A sum of squares for two coupled anharmonic coordinates

(a) A particle in two dimensions has H = −∇² + V with V = x⁴/2 + x²y²/2 + 2y⁴ + 9y² (ħ²/2m = 1). E₀ is its lowest energy. Enclose E₀ between a sum of squares and a Gaussian.
(b) As in (a), with V = x⁴/2 + x²y² + 2y⁴ + 9y².

Bounds are rounded outwards (lower ones down, upper ones up). Gaps and percentages come from the rounded numbers as printed.

(a) For any real vector field W, H = ΣAᵢ†Aᵢ + U with Aᵢ = ∂ᵢ + Wᵢ and U = V + div W − |W|². So E₀ ≥ min U.

W = (x, y) has div W = 2 and |W|² = x² + y², so
  U = x⁴/2 + x²y²/2 + 2y⁴ − x² + 8y² + 2
    = (1/2)(x² − y²/2 − 1)² + (15/8)(y² − 2/15)² + x²y² + 8y² + 22/15
and E₀ ≥ 22/15 > 1.466.

W = (5x/6, 19y/6) has div W = 4 and |W|² = 25x²/36 + 361y²/36, so
  U = x⁴/2 + x²y²/2 + 2y⁴ − 25x²/36 − 37y²/36 + 4
    = (1/2)(x² + y²/2 − 25/36)² + (15/8)(y² − 49/270)² + 4492/1215
and E₀ ≥ 4492/1215 > 3.697.

Upper bound. Let ψ² be Gaussian with variances (α, β) and mean 0, so that its kinetic energy is 1/(4α) + 1/(4β). Here ⟨V⟩ = 3α²/2 + αβ/2 + 6β² + 9β. With α = 3/7 and β = 1/6, E₀ ≤ (7/12 + 3/2) + (27/98 + 1/28 + 1/6 + 3/2) = 199/49 < 4.062.

So 3.697 ≤ E₀ ≤ 4.062, a gap of 9.1% of the zero-point energy. Numerically (uncertified) E₀ ≈ 4.0252. On the same scale the lower bounds 1.466 and 3.697 miss it by 64% and 8.2%, and the upper by 0.91%.

(b) W = (x, y) has div W = 2 and |W|² = x² + y², so
  U = x⁴/2 + x²y² + 2y⁴ − x² + 8y² + 2
    = (1/2)(x² − 2y² − 1)² + 3x²y² + 6y² + 3/2
and E₀ ≥ 3/2 = 1.5.

W = (4x/5, 16y/5) has div W = 4 and |W|² = 16x²/25 + 256y²/25, so
  U = x⁴/2 + x²y² + 2y⁴ − 16x²/25 − 31y²/25 + 4
    = (1/2)(x² + y² − 16/25)² + (3/2)(y² − 1/5)² + 4669/1250
and E₀ ≥ 4669/1250 > 3.735.

Upper bound. Here ⟨V⟩ = 3α²/2 + αβ + 6β² + 9β. With α = 2/5 and β = 3/20, E₀ ≤ (5/8 + 5/3) + (6/25 + 3/50 + 27/200 + 27/20) = 1223/300 < 4.077.

So 3.735 ≤ E₀ ≤ 4.077, a gap of 8.4% of the zero-point energy. Numerically (uncertified) E₀ ≈ 4.0578. On the same scale the lower bounds 1.500 and 3.735 miss it by 63% and 8.0%, and the upper by 0.47%.